A sum of squares for the transverse-field Ising model on a graph of five sites and six bonds

Each site has a spin ½ with Pauli matrices X, Y, Z, and a string is a product of these. Enclose the lowest eigenvalue E₀ of
  (a) H = −3Z₁Z₂ − 4Z₁Z₃ − 4Z₂Z₃ − 3Z₂Z₄ − 4Z₃Z₄ − 4Z₃Z₅ − 2X₁ − X₂ − 2X₃ − 2X₄ − X₅
  (b) H = 2Z₁Z₂ + 2Z₁Z₃ + 2Z₂Z₃ + 2Z₂Z₄ + 2Z₃Z₄ + 2Z₃Z₅ − X₁ − X₂ − X₃ − X₄ − X₅

Bounds are rounded outwards (lower ones down, upper ones up). Unless stated otherwise, percentages come from the rounded numbers as printed.

(a) Giving each term its own lowest eigenvalue, E₀ ≥ −30. The aim is to write the energy as a constant plus squares A†A, whose means cannot be negative. H is unchanged by the site permutation (1 4). Average the ground state over the group that this generates, and write ≃ between operators that then have equal means. Then H ≃ −6Z₁Z₂ − 8Z₁Z₃ − 4Z₂Z₃ − 4Z₃Z₅ − 4X₁ − X₂ − 2X₃ − X₅. In A†A, two strings with real coefficients leave a cross term only if they commute, and a relative factor i reverses that. Take
  A₁ = 6 − 6Z₃Z₅ − 2X₅ − iY₂Z₃ + iZ₂Y₃ + 3iZ₂Y₄ − 4iZ₃Y₄
    A₁†A₁ = 103 − 72Z₃Z₅ − 24X₅ − 12Z₂X₃Z₅ − 2X₂X₃ + 8Y₂Y₄ + 6Y₃Y₄ − 24Z₂Z₃ ≃ 103 − 72Z₃Z₅ − 24X₅ − 12Z₂X₃Z₅ − 2X₂X₃ + 8Y₁Y₂ + 6Y₁Y₃ − 24Z₂Z₃
  A₂ = 6Z₁Z₃ − 6Z₂Z₃ − 2iY₁Z₃ + iY₂Z₃
    A₂†A₂ = 77 − 72Z₁Z₂ − 24X₁ − 12X₂ − 4Y₁Y₂
  A₃ = 6 − 6Z₂Z₃ − 2X₃ − iY₃Z₅
    A₃†A₃ = 77 − 72Z₂Z₃ − 24X₃ + 12Z₂X₃Z₅ − 4Z₃Z₅
  A₄ = 8Z₁ − 8Z₃ − 2iY₁ + iY₃
    A₄†A₄ = 133 − 128Z₁Z₃ − 32X₁ − 16X₃ − 4Y₁Y₃
Let W = 2A₁†A₁ + 4A₂†A₂ + 2A₃†A₃ + 3A₄†A₄, and compare it with the energy term by term:
operator | coefficient in W | in 48H
Z₁Z₂ | 4·(−72) = −288 | −288
Z₁Z₃ | 3·(−128) = −384 | −384
Z₂Z₃ | 2·(−24) + 2·(−72) = −192 | −192
Z₃Z₅ | 2·(−72) + 2·(−4) = −152 | −192
X₁ | 4·(−24) + 3·(−32) = −192 | −192
X₂ | 4·(−12) = −48 | −48
X₃ | 2·(−24) + 3·(−16) = −96 | −96
X₅ | 2·(−24) = −48 | −48
Z₂X₃Z₅ | 2·(−12) + 2·12 = 0 | 0
X₂X₃ | 2·(−2) = −4 | 0
Y₁Y₂ | 2·8 + 4·(−4) = 0 | 0
Y₁Y₃ | 2·6 + 3·(−4) = 0 | 0
1 | 2·103 + 4·77 + 2·77 + 3·133 = 1067 | 0
So 48H ≃ W − 1067 − 40Z₃Z₅ + 4X₂X₃. As ⟨W⟩ ≥ 0 and no string's mean exceeds 1 in size, E₀ ≥ (−1067 − 40 − 4)/48 = −1111/48 ≥ −23.1459.

For an upper bound, take these blocks side by side (unnormalized, with Z = 1 on ↑):
  |↑↓⟩ + 6|↓↓⟩ on sites 1 and 2, with ⟨X₁⟩ = 12/37, ⟨Z₁⟩ = −35/37, ⟨X₂⟩ = 0, ⟨Z₂⟩ = −1, ⟨Z₁Z₂⟩ = 35/37
  |↓↑↓⟩ + |↓↓↑⟩ + 7|↓↓↓⟩ on sites 3, 4 and 5, with ⟨X₃⟩ = 0, ⟨Z₃⟩ = −1, ⟨X₄⟩ = ⟨X₅⟩ = 14/51, ⟨Z₄⟩ = −49/51, ⟨Z₃Z₄⟩ = ⟨Z₃Z₅⟩ = 49/51
A term's mean is the product of its parts' means in the blocks. This gives ⟨H⟩ = −3·(35/37) − 4·(−35/37)·(−1) − 4·(−1)·(−1) − 3·(−1)·(−49/51) − 4·(49/51) − 4·(49/51) − 2·(12/37) − 2·(14/51) − 14/51 ≤ −22.6624.

Hence −23.1459 ≤ E₀ ≤ −22.6624, a gap of 2.1% of the trial energy's depth below the spectrum's mean (at 0). Numerically (uncertified) E₀ ≈ −22.8715, so the lower bound has 57% of the slack. Of the unrounded lower bound's slack in the ground state, in shares rounded to add up, the squares in turn hold 36%, 9%, 8%, 3%, and the leftover terms 44%.

(b) Term by term, E₀ ≥ −17. Average as before. Then H ≃ 4Z₁Z₂ + 4Z₁Z₃ + 2Z₂Z₃ + 2Z₃Z₅ − 2X₁ − X₂ − X₃ − X₅. Take
  A₁ = 4X₃ − 3X₅ − 3iY₃Z₄
    A₁†A₁ = 34 − 24X₃X₅ + 24Z₃Z₄ ≃ 34 − 24X₃X₅ + 24Z₁Z₃
  A₂ = 5 + Z₁Z₃ − Z₃Z₄ + 4Z₃Z₅ − 2X₃ − 2X₅
    A₂² = 51 + 10Z₁Z₃ − 10Z₃Z₄ + 40Z₃Z₅ − 20X₃ − 20X₅ − 2Z₁Z₄ + 8Z₁Z₅ − 4Z₁Z₃X₅ − 8Z₄Z₅ + 4Z₃Z₄X₅ + 8X₃X₅ ≃ 51 + 40Z₃Z₅ − 20X₃ − 20X₅ − 2Z₁Z₄ + 8X₃X₅
  A₃ = 3 + 8Z₁Z₂ + 2Z₁Z₃ + 6Z₂Z₃ − 4iY₁Z₂ + iY₁Z₃
    A₃†A₃ = 130 + 72Z₁Z₂ + 108Z₁Z₃ + 60Z₂Z₃ − 60X₁
  A₄ = 4Z₁ + 9Z₂ + 4Z₄ − 5iY₂
    A₄†A₄ = 138 + 72Z₁Z₂ + 32Z₁Z₄ + 72Z₂Z₄ − 90X₂ ≃ 138 + 144Z₁Z₂ + 32Z₁Z₄ − 90X₂
Let W = 3A₁†A₁ + 9A₂² + 6A₃†A₃ + 2A₄†A₄:
operator | in W | in 180H
Z₁Z₂ | 6·72 + 2·144 = 720 | 720
Z₁Z₃ | 3·24 + 6·108 = 720 | 720
Z₂Z₃ | 6·60 = 360 | 360
Z₃Z₅ | 9·40 = 360 | 360
X₁ | 6·(−60) = −360 | −360
X₂ | 2·(−90) = −180 | −180
X₃ | 9·(−20) = −180 | −180
X₅ | 9·(−20) = −180 | −180
X₃X₅ | 3·(−24) + 9·8 = 0 | 0
Z₁Z₄ | 9·(−2) + 2·32 = 46 | 0
1 | 3·34 + 9·51 + 6·130 + 2·138 = 1617 | 0
So 180H ≃ W − 1617 − 46Z₁Z₄. Thus E₀ ≥ (−1617 − 46)/180 = −1663/180 ≥ −9.2389.

For an upper bound, take these blocks side by side:
  |↑↑⟩ + |↑↓⟩ + 7|↓↑⟩ + 2|↓↓⟩ on sites 1 and 2, with ⟨X₁⟩ = 18/55, ⟨Z₁⟩ = −51/55, ⟨X₂⟩ = 6/11, ⟨Z₂⟩ = 9/11, ⟨Z₁Z₂⟩ = −9/11
  |↑↑⟩ + 7|↑↓⟩ + |↓↓⟩ on sites 3 and 4, with ⟨X₃⟩ = ⟨X₄⟩ = 14/51, ⟨Z₃⟩ = 49/51, ⟨Z₄⟩ = −49/51, ⟨Z₃Z₄⟩ = −47/51
  |↑⟩ + 4|↓⟩ on site 5, with ⟨X₅⟩ = 8/17, ⟨Z₅⟩ = −15/17
This gives ⟨H⟩ = 2·(−9/11) + 2·(−51/55)·(49/51) + 2·(9/11)·(49/51) + 2·(9/11)·(−49/51) + 2·(−47/51) + 2·(49/51)·(−15/17) − 18/55 − 6/11 − 14/51 − 14/51 − 8/17 ≤ −8.8491.

Hence −9.2389 ≤ E₀ ≤ −8.8491, a gap of 4.4% of the trial energy's depth below the spectrum's mean (at 0). Numerically E₀ ≈ −8.9699, so the lower bound has 69% of the slack. The squares hold 28%, 30%, 23%, 6%, and the leftover terms 13%.